Foreseeing from small pieces where a 2-RDM bound needs help: three Si–H σ bonds of [H₂Al···H···SiH₃]⁺ with H1 2.84 Å from Al and 1.47 Å from Si

The reacting complex [H₂Al···H···SiH₃]⁺, with H1 2.84 Å from Al and 1.47 Å from Si, in a straight line. Bond lengths in Å: Si–H6, Si–H7 1.46. We keep 6 electrons in 6 localized RHF/cc-pVDZ orbitals, and freeze the other 26. Filled in the mean field: 1 = σ(H1–Si), 2 = σ(Si–H6), 3 = σ(Si–H7). Empty: 4 = σ*(H1–Si), 5 = σ*(Si–H7), 6 = σ*(Si–H6).

H = Σ h_pq E_pq + ½ Σ (pq|rs)(E_pq E_rs − δ_qr E_ps), where E_pq = a_p†a_q + b_p†b_q, and a and b annihilate up and down electrons. Our bounds are for this finite model, defined by these rounded integrals, with h_pq = h_qp, (pq|rs) = (qp|rs) = (rs|pq) and all others zero. Repulsion integrals under 10 were replaced by their mean field. All energies are in millihartree.
h11 = −2367, h22 = −2359, h33 = −2359, h44 = −1776, h55 = −1742, h66 = −1741, h12 = −71, h13 = −71, h14 = 62, h15 = −45, h16 = −45, h23 = −67, h24 = 41, h25 = −65, h26 = −83, h34 = 41, h35 = −83, h36 = −65, h45 = 39, h46 = 39, h56 = −49
(11|11) = 578, (11|22) = 263, (11|33) = 263, (11|44) = 450, (11|55) = 287, (11|66) = 287, (22|22) = 592, (22|33) = 273, (22|44) = 308, (22|55) = 294, (22|66) = 493, (33|33) = 592, (33|44) = 308, (33|55) = 493, (33|66) = 294, (44|44) = 421, (44|55) = 317, (44|66) = 317, (55|55) = 460, (55|66) = 306, (66|66) = 460
(14|14) = 97, (15|15) = 15, (16|16) = 15, (24|24) = 19, (25|25) = 16, (26|26) = 114, (34|34) = 19, (35|35) = 114, (36|36) = 16, (45|45) = 23, (46|46) = 23, (56|56) = 20
(11|12) = 10, (11|13) = 10, (11|14) = 92, (11|15) = −11, (11|16) = −11, (11|24) = −30, (11|26) = 42, (11|34) = −30, (11|35) = 42, (11|45) = −36, (11|46) = −36, (11|56) = −13, (22|14) = −38, (22|16) = 33, (22|26) = −85, (22|34) = 10, (22|35) = 42, (22|36) = 33, (22|45) = 19, (22|46) = −11, (22|56) = 22, (33|14) = −38, (33|15) = 33, (33|24) = 10, (33|25) = 33, (33|26) = 41, (33|35) = −85, (33|45) = −11, (33|46) = 19, (33|56) = 22, (44|14) = 43, (44|24) = −11, (44|26) = 41, (44|34) = −11, (44|35) = 41, (44|45) = −15, (44|46) = −15, (55|14) = −35, (55|15) = 23, (55|25) = 21, (55|26) = 40, (55|35) = −67, (55|56) = 13, (66|14) = −35, (66|16) = 23, (66|26) = −67, (66|35) = 40, (66|36) = 21, (66|56) = 13
(12|26) = 10, (13|35) = 10, (14|15) = −15, (14|16) = −15, (14|45) = −11, (14|46) = −11, (15|45) = −10, (16|46) = −10, (24|46) = 17, (25|56) = 13, (34|45) = 17, (36|56) = 13

We want to raise a lower bound on the energy E of the lowest singlet. In a large molecule, trying every condition would be too slow. Can small pieces of it, as in the method of increments, tell us which to add? The variational 2-RDM (two-electron reduced density matrix) lower bound, or bootstrap, is a semidefinite program. Its unknowns are the one- and two-body moments (expectation values), and it minimizes ⟨H⟩ under conditions that the true state meets. The moments that it finds, the minimizer, need not be those of any state. They can be taken real, and averaged over spin rotations. We start with the sum rules ⟨N⟩ = 6, ⟨E_pq N⟩ = 6⟨E_pq⟩ and ⟨S²⟩ = 0, and with ⟨O†O⟩ ≥ 0 for every O that removes two electrons (the P condition), adds two (Q) or moves one (G). At each step we try several further conditions, and keep the cheapest that gains at least half as much as the best.

For orbital 1, say, α1 = a1†a1, β1 = b1†b1, α1′ = 1 − α1, n1 = E11, m1 = 2 − n1, and d1 projects on double occupation. A configuration lists the number of electrons in each orbital. The upper bound comes from a truncated configuration-interaction (CI) trial state, here CISD (up to two electrons moved from 222000), at −9241.930. Its main configurations, with their weights rounded down, are 222000 97.6%, 220020 0.82%, 202002 0.82%, 022200 0.55%, 022110 0.02%, 022101 0.02%. We build several such states with the help of full CI, which is affordable here, and pick one with a small error. Full CI also guides the search, by showing how much is left to gain. Numbers are computed in floating point unless they are called proved. Proved bounds are rounded outwards. Unproved energies and gains can be off by 1 in their last digit, as we round them so that they add up. Working uses the printed numbers, an expectation value given without working uses the unrounded moments, and a 0 may be a small number rounded.

We group each empty orbital with the filled one with which it has the largest exchange integral (pq|pq), which gives {1,4}, {2,6} and {3,5}. A piece is a few of these groups, with the other orbitals frozen at their mean-field occupations. P, Q and G are exact for two electrons or two holes, so the error starts with pairs of groups. We compare them with the lowest singlet of each such piece that has two to four empty orbitals.
piece | filled orbitals | gap
{1,2,4,6} | σ(H1–Si) and σ(Si–H6) | 0.239
{1,3,4,5} | σ(H1–Si) and σ(Si–H7) | 0.240
{2,3,5,6} | σ(Si–H6) and σ(Si–H7) | 0.277
If these errors simply added, the whole bound's would be 0.756.

Step 1. P, Q and G give −9244.370, which leaves a gap of 2.440. We show a few of the moments, rounded, in units of 10⁻⁴. We mostly pick ones that differ a lot from the trial state's, or that a test below depends on.
moment | meaning | trial state | minimizer
d5 | σ*(Si–H7) doubly occupied | 85 | 98
m1n5 | holes in σ(H1–Si) times electrons in σ*(Si–H7) | 9 | 121
m1n6 | holes in σ(H1–Si) times electrons in σ*(Si–H6) | 9 | 121
m2m3 | holes in σ(Si–H6) times holes in σ(Si–H7) | 1 | 139
m2n4 | holes in σ(Si–H6) times electrons in σ*(H1–Si) | 5 | 138
E41² | a pair from σ(H1–Si) to σ*(H1–Si) | −1468 | −1631
E54m2 | an electron from σ*(H1–Si) to σ*(Si–H7), times holes in σ(Si–H6) | 0 | 67
Against the trial state, the minimizer changes the terms of H that move no electrons by +5.09. Among the others, it saves most on moving a pair from σ(H1–Si) to σ*(H1–Si) (−1.58), then a pair from σ(Si–H6) to σ*(Si–H6) (−1.39), then a pair from σ(Si–H7) to σ*(Si–H7) (−1.39).
With K = n4 + n5 + n6 electrons excited, ⟨K(K − 1)⟩/⟨K⟩ would be 1 for double excitations alone. It is 1.00 in the trial state and 2.31 in the minimizer, whose excitations come in larger bunches.

To find the numbered tests, we scan thousands of simple inequalities at the minimizer, and pick a few that it breaks, favouring short ones with a large estimated gain.

Erdahl's T2 condition is ⟨O†O + OO†⟩ ≥ 0 for any sum O of products of a creator followed by two annihilators. The three-body terms cancel.
(1) This tests the amplitude for moving an electron from σ*(H1–Si) to σ*(Si–H7) with the T2 operators u = b5†a2a5 and v = b5†a2a4, writing (u,v) for ⟨u†v + vu†⟩.
(u,u) = ⟨α2α5β5′ + α2′α5′β5⟩ = ⟨α5 − α2′α5 + α2′β5 − α5β5⟩ = 99 − 31 + 31 − 98 = 1
(v,v) = ⟨α2α4β5′ + α2′α4′β5⟩ = ⟨α4 − α2′α4 + α2′β5 − α4β5⟩ = 80 − 35 + 31 − 33 = 43
(u,v) = ⟨a5†a4 − a5†a4α2′ − a5†a4β5⟩ = −8 − 17 − (−4) = −21
For O = 3u + v, (O,O) = 9(1) + 43 + 6(−21) = −74, which is impossible. The trial state gives 18.8.

T1 is like T2, but for products of three annihilators.
(2) This tests the amplitude for moving an electron from σ*(H1–Si) to σ*(Si–H6) with the T1 operators u = a1a4a5, v = a1a4a6 and w = a1a5a6.
(u,u) = ⟨α1α4α5 + α1′α4′α5′⟩ = ⟨α1′ − α1′α4 − α1′α5 + α4α5⟩ = 79 − 75 − 30 + 32 = 6
(v,v) = ⟨α1α4α6 + α1′α4′α6′⟩ = ⟨α1′ − α1′α4 − α1′α6 + α4α6⟩ = 79 − 75 − 30 + 32 = 6
(w,w) = ⟨α1α5α6 + α1′α5′α6′⟩ = ⟨α1′ − α1′α5 − α1′α6 + α5α6⟩ = 79 − 30 − 30 + 27 = 46
(u,v) = ⟨−a6†a5α1′ + a6†a5α4⟩ = −(−15) + (−15) = 0
(u,w) = ⟨a6†a4α1′ − a6†a4α5⟩ = −10 − 13 = −23
(v,w) = ⟨−a5†a4α1′ + a5†a4α6⟩ = −(−10) + 13 = 23
For O = 3u − 3v + 2w, (O,O) = 9(6) + 9(6) + 4(46) − 18(0) + 12(−23) − 12(23) = −260, which is impossible. The trial state gives 66.

Braces limit O to some orbitals. Doublet or quartet limits O to that spin. We can ask that a few orbitals have a positive reduced density matrix, with only the electron numbers and spins that the other orbitals can complete. Its higher moments are new unknowns, shared with any other condition on those orbitals.
A condition's cost is its number of Lagrange multipliers: one for an equation or inequality, and r(r + 1)/2 for each spin block with r rows, which makes 2034 for P, Q and G. Its gain is the rise in the bound when we add it and solve again. Its gain in its piece is defined in the same way, for the piece made of its own orbitals, with the conditions kept so far that lie there.
condition | cost | gain in its piece | gain
T1 on {1,2,4,6} | 220 | 0.235 | 0.267
T1 on {2,3,5,6} | 220 | 0.270 | 0.223
quartet T2 on {1,2,4,6} | 300 | 0.235 | 0.285
quartet T2 on {1,3,4,5} | 300 | 0.236 | 0.290
quartet T2 on {2,3,5,6} | 300 | 0.270 | 0.282
density matrix of {1,3,4,5} | 860 | 0.240 | 0.494
We keep T1 on {1,2,4,6}, and the gap falls to 2.173.

Step 2.
moment | meaning | trial state | minimizer
m2m3 | holes in σ(Si–H6) times holes in σ(Si–H7) | 1 | 146
m3n5 | holes in σ(Si–H7) times electrons in σ*(Si–H7) | 333 | 384
m3n6 | holes in σ(Si–H7) times electrons in σ*(Si–H6) | 4 | 144
E41² | a pair from σ(H1–Si) to σ*(H1–Si) | −1468 | −1614
E64m3 | an electron from σ*(H1–Si) to σ*(Si–H6), times holes in σ(Si–H7) | 0 | 83
⟨K(K − 1)⟩/⟨K⟩ is 2.21, against 1.00 in the trial state.

The negative eigenvalues of the whole T1 matrix, over spin orbitals, add up to −871 in those units, with most weight on products of the orbitals 236 (9%), 145 (9%), 134 (7%) and 256 (6%). Those of T2 add up to −3770, led by 5†34 (4%), 5†36 (3%), 3†14 (3%) and 5†35 (3%).

(3) This tests the amplitude for moving an electron from σ*(H1–Si) to σ*(Si–H6) with the T2 operators u = b4†a3a4, v = b6†a3a6 and w = b6†a3a4.
(u,u) = ⟨α3α4β4′ + α3′α4′β4⟩ = ⟨α4 − α3′α4 + α3′β4 − α4β4⟩ = 77 − 32 + 32 − 73 = 4
(v,v) = ⟨α3α6β6′ + α3′α6′β6⟩ = ⟨α6 − α3′α6 + α3′β6 − α6β6⟩ = 100 − 36 + 36 − 97 = 3
(w,w) = ⟨α3α4β6′ + α3′α4′β6⟩ = ⟨α4 − α3′α4 + α3′β6 − α4β6⟩ = 77 − 32 + 36 − 21 = 60
(u,v) = ⟨−a4†b6†b4a6⟩ = −2
(u,w) = ⟨b6†b4α3′ − b6†b4α4⟩ = 21 − (−8) = 29
(v,w) = ⟨a6†a4 − a6†a4α3′ − a6†a4β6⟩ = −10 − 20 − (−2) = −28
For O = 2u − 2v − w, (O,O) = 4(4) + 4(3) + 60 − 8(−2) − 4(29) + 4(−28) = −124, which is impossible. The trial state gives 19.4.

(4) This tests the amplitude for moving a pair from σ(Si–H6) to σ(Si–H7) with the T1 operators u = a3b3a5, v = a1b1a5 and w = a2b2a5.
(u,u) = ⟨α3β3α5 + α3′β3′α5′⟩ = ⟨α5 + α3′β3′ − α3′α5 − β3′α5⟩ = 98 + 98 − 96 − 96 = 4
(v,v) = ⟨α1β1α5 + α1′β1′α5′⟩ = ⟨α5 + α1′β1′ − α1′α5 − β1′α5⟩ = 98 + 74 − 30 − 30 = 112
(w,w) = ⟨α2β2α5 + α2′β2′α5′⟩ = ⟨α5 + α2′β2′ − α2′α5 − β2′α5⟩ = 98 + 97 − 36 − 36 = 123
(u,v) = ⟨a3†b3†b1a1⟩ = 27
(u,w) = ⟨a3†b3†b2a2⟩ = 29
(v,w) = ⟨a2†b2†b1a1⟩ = 22
For O = 6u − v − w, (O,O) = 36(4) + 112 + 123 − 12(27) − 12(29) + 2(22) = −249, which is impossible. The trial state gives 129.

condition | cost | gain in its piece | gain
T1 on {1,3,4,5} | 220 | 0.236 | 0.297
T1 on {2,3,5,6} | 220 | 0.270 | 0.246
quartet T2 on {1,2,4,6} | 300 | 0.000 | 0.046
quartet T2 on {1,3,4,5} | 300 | 0.236 | 0.362
quartet T2 on {2,3,5,6} | 300 | 0.270 | 0.313
density matrix of {1,3,4,5} | 860 | 0.240 | 0.514
The last addition has cut the gain of quartet T2 on {1,2,4,6} from 0.285 to 0.046. We keep T1 on {1,3,4,5}, and the gap falls to 1.876.

Step 3.
moment | meaning | trial state | minimizer
m2m3 | holes in σ(Si–H6) times holes in σ(Si–H7) | 1 | 150
m3n6 | holes in σ(Si–H7) times electrons in σ*(Si–H6) | 4 | 151
n5n6 | electrons in σ*(Si–H7) times electrons in σ*(Si–H6) | 0 | 144
E53² | a pair from σ(Si–H7) to σ*(Si–H7) | −1798 | −1912
E45E64 | electrons from σ*(Si–H7) to σ*(H1–Si) and from σ*(H1–Si) to σ*(Si–H6) | 3 | 35
⟨K(K − 1)⟩/⟨K⟩ is 2.06, against 1.00 in the trial state.

(5) This tests the amplitude for moving a pair from σ*(Si–H7) to σ*(Si–H6) with the T2 operators u = b5†a2a6, v = b4†a2a4 and w = b6†a2a5.
(u,u) = ⟨α2β5′α6 + α2′β5α6′⟩ = ⟨α6 + α2′β5 − α2′α6 − β5α6⟩ = 98 + 38 − 95 − 36 = 5
(v,v) = ⟨α2α4β4′ + α2′α4′β4⟩ = ⟨α4 − α2′α4 + α2′β4 − α4β4⟩ = 74 − 20 + 20 − 69 = 5
(w,w) = ⟨α2α5β6′ + α2′α5′β6⟩ = ⟨α5 − α2′α5 + α2′β6 − α5β6⟩ = 98 − 38 + 94 − 36 = 118
(u,v) = ⟨−a6†b4†b5a4⟩ = −6
(u,w) = ⟨−a6†b6†b5a5⟩ = −29
(v,w) = ⟨−a4†b6†b4a5⟩ = −6
For O = 4u + 3v + w, (O,O) = 16(5) + 9(5) + 118 + 24(−6) + 8(−29) + 6(−6) = −169, which is impossible. The trial state gives 98.

condition | cost | gain in its piece | gain
quartet T2 on {1,2,4,6} | 300 | 0.000 | 0.076
quartet T2 on {1,3,4,5} | 300 | 0.000 | 0.078
quartet T2 on {2,3,5,6} | 300 | 0.270 | 0.316
density matrix of {1,3,4,5} | 860 | 0.004 | 0.217
density matrix of {2,3,5,6} | 860 | 0.277 | 0.595
The last addition has raised the gain of quartet T2 on {1,2,4,6} from 0.046 to 0.076. We keep quartet T2 on {2,3,5,6}, and the gap falls to 1.560.

Step 4. The unit is now 10⁻⁵.
moment | meaning | trial state | minimizer
m2m3 | holes in σ(Si–H6) times holes in σ(Si–H7) | 10 | 980
n5n6 | electrons in σ*(Si–H7) times electrons in σ*(Si–H6) | 1 | 948
E41² | a pair from σ(H1–Si) to σ*(H1–Si) | −14679 | −15939
E54n6 | an electron from σ*(H1–Si) to σ*(Si–H7), times electrons in σ*(Si–H6) | −1 | 486
E64n5 | an electron from σ*(H1–Si) to σ*(Si–H6), times electrons in σ*(Si–H7) | −1 | 488
Against the trial state, the minimizer changes the terms of H that move no electrons by +3.83. Among the others, it saves most on moving a pair from σ(H1–Si) to σ*(H1–Si) (−1.22), then a pair from σ(Si–H7) to σ*(Si–H7) (−1.12), then a pair from σ(Si–H6) to σ*(Si–H6) (−1.11).
⟨K(K − 1)⟩/⟨K⟩ is 1.91, against 1.00 in the trial state.

The negative eigenvalues of T1 add up to −5644, led by 236 (10%), 235 (10%), 145 (10%) and 146 (10%). Those of T2 add up to −23074, led by 3†14 (3%), 2†14 (3%), 5†26 (3%) and 6†35 (3%).

(6) This tests the amplitude for moving an electron from σ*(H1–Si) to σ*(Si–H6) with the T2 operators u = b5†a5a6, v = b6†a5a6 and w = b4†a5a6.
(u,u) = ⟨α5β5′α6 + α5′β5α6′⟩ = ⟨β5 − α5β5 + α5α6 − β5α6⟩ = 962 − 939 + 234 − 240 = 17
(v,v) = ⟨α5α6β6′ + α5′α6′β6⟩ = ⟨β6 + α5α6 − α5β6 − α6β6⟩ = 963 + 234 − 240 − 937 = 20
(w,w) = ⟨β4′α5α6 + β4α5′α6′⟩ = ⟨β4 − β4α5 − β4α6 + α5α6⟩ = 738 − 206 − 206 + 234 = 560
(u,v) = ⟨b6†b5 − b6†b5α5 − b6†b5α6⟩ = 22 − 9 − 9 = 4
(u,w) = ⟨b5†b4 − b5†b4α5 − b5†b4α6⟩ = −128 − (−36) − 116 = −208
(v,w) = ⟨b6†b4 − b6†b4α5 − b6†b4α6⟩ = −129 − 117 − (−36) = −210
For O = 2u + 2v + w, (O,O) = 4(17) + 4(20) + 560 + 8(4) + 4(−208) + 4(−210) = −932, which is impossible. The trial state gives 101.

T2′ extends T2 by letting each of its two squares add its own single annihilators, on any of the same orbitals, to O.
condition | cost | gain in its piece | gain
T1 on {2,3,5,6} | 220 | 0.000 | 0.022
quartet T2 on {1,2,4,6} | 300 | 0.000 | 0.074
quartet T2 on {1,3,4,5} | 300 | 0.000 | 0.075
density matrix of {1,2,4,6} | 860 | 0.004 | 0.287
density matrix of {2,3,5,6} | 860 | 0.006 | 0.279
T2′ on {1,3,4,5} | 2928 | 0.004 | 0.194
We keep the density matrix of {1,2,4,6}, and the gap falls to 1.273.

Step 5. The unit is now 10⁻⁴.
moment | meaning | trial state | minimizer
d6 | σ*(Si–H6) doubly occupied | 85 | 94
m2m3 | holes in σ(Si–H6) times holes in σ(Si–H7) | 1 | 98
n5n6 | electrons in σ*(Si–H7) times electrons in σ*(Si–H6) | 0 | 96
E62² | a pair from σ(Si–H6) to σ*(Si–H6) | −1796 | −1892
E64n5 | an electron from σ*(H1–Si) to σ*(Si–H6), times electrons in σ*(Si–H7) | 0 | 77
⟨K(K − 1)⟩/⟨K⟩ is 1.71, against 1.00 in the trial state.

(7) This tests the amplitude for moving an electron from σ*(H1–Si) to σ*(Si–H6) with the T2 operators u = b6†a5a6 and v = b4†a5a6.
(u,u) = ⟨α5α6β6′ + α5′α6′β6⟩ = ⟨β6 + α5α6 − α5β6 − α6β6⟩ = 96 + 24 − 24 − 94 = 2
(v,v) = ⟨β4′α5α6 + β4α5′α6′⟩ = ⟨β4 − β4α5 − β4α6 + α5α6⟩ = 71 − 21 − 5 + 24 = 69
(u,v) = ⟨b6†b4 − b6†b4α5 − b6†b4α6⟩ = −13 − 19 − (−3) = −29
For O = 4u + v, (O,O) = 16(2) + 69 + 8(−29) = −131, which is impossible. The trial state gives 14.

condition | cost | gain in its piece | gain
T1 on {2,3,5,6} | 220 | 0.000 | 0.015
quartet T2 on {1,2,4,6} | 300 | 0.000 | 0.000
quartet T2 on {1,3,4,5} | 300 | 0.000 | 0.085
density matrix of {2,3,5,6} | 860 | 0.006 | 0.233
T2′ on {1,2,4,6} | 2928 | 0.000 | 0.000
T2′ on {1,3,4,5} | 2928 | 0.004 | 0.192
We keep the density matrix of {2,3,5,6}, and the gap falls to 1.040.

Step 6.
moment | meaning | trial state | minimizer
m1m3 | holes in σ(H1–Si) times holes in σ(Si–H7) | 1 | 75
m1n4 | holes in σ(H1–Si) times electrons in σ*(H1–Si) | 235 | 263
m1n5 | holes in σ(H1–Si) times electrons in σ*(Si–H7) | 9 | 81
n4n5 | electrons in σ*(H1–Si) times electrons in σ*(Si–H7) | 3 | 75
E53² | a pair from σ(Si–H7) to σ*(Si–H7) | −1798 | −1878
⟨K(K − 1)⟩/⟨K⟩ is 1.36, against 1.00 in the trial state.

The negative eigenvalues of T1 add up to −173, led by 236 (16%), 145 (16%), 235 (10%) and 146 (8%). Those of T2 add up to −696, led by 3†14 (6%), 5†26 (5%), 5†35 (4%) and 4†45 (3%).

(8) This tests the amplitude for moving an electron from σ*(H1–Si) to σ*(Si–H6) with the T1 operators u = a1a4a5 and v = a1a5a6.
(u,u) = ⟨α1α4α5 + α1′α4′α5′⟩ = ⟨α1′ − α1′α4 − α1′α5 + α4α5⟩ = 71 − 66 − 20 + 18 = 3
(v,v) = ⟨α1α5α6 + α1′α5′α6′⟩ = ⟨α1′ − α1′α5 − α1′α6 + α5α6⟩ = 71 − 20 − 6 + 3 = 48
(u,v) = ⟨a6†a4α1′ − a6†a4α5⟩ = −12 − 5 = −17
For O = 4u + v, (O,O) = 16(3) + 48 + 8(−17) = −40, which is impossible. The trial state gives 15.8.

condition | cost | gain in its piece | gain
T1 on {2,3,5,6} | 220 | 0.000 | 0.000
quartet T2 on {1,3,4,5} | 300 | 0.000 | 0.078
T2′ on {1,3,4,5} | 2928 | 0.004 | 0.147
We keep quartet T2 on {1,3,4,5}, and the gap falls to 0.962.

At three of the six steps, a condition with the largest gain in its piece also gained most in the whole. These six additions cost 2760. Leaving out each addition in turn would lose 0.000, 0.000, 0.000, 0.257, 0.226 and 0.078. So quartet T2 on {2,3,5,6}, for one, could now be dropped. For comparison, P, Q and G would leave 0.763 with all of T1 at a cost of 2695, or 0.535 with all of T2′ at a cost of 30201.

For the conditions that we kept, the Lagrange multipliers write H as a constant plus terms with nonnegative expectation values (a sum-of-squares certificate, too long to print). Rounding them and the trial state, checking in exact arithmetic and rounding the result outwards proves −9242.892 ≤ E ≤ −9241.929.
Evaluating the certificate in the trial state shows where the remaining gap is, rounded so as to add up: 0.157 in P, 0.280 in Q, 0.163 in G, 0.008 in T1 on {1,3,4,5}, 0.155 in the density matrix of {1,2,4,6}, 0.105 in the density matrix of {2,3,5,6} and 0.094 in quartet T2 on {1,3,4,5}. The other conditions have under 0.001 each. Full CI gives −9242.459, so 0.529 of the gap is the trial state's own error.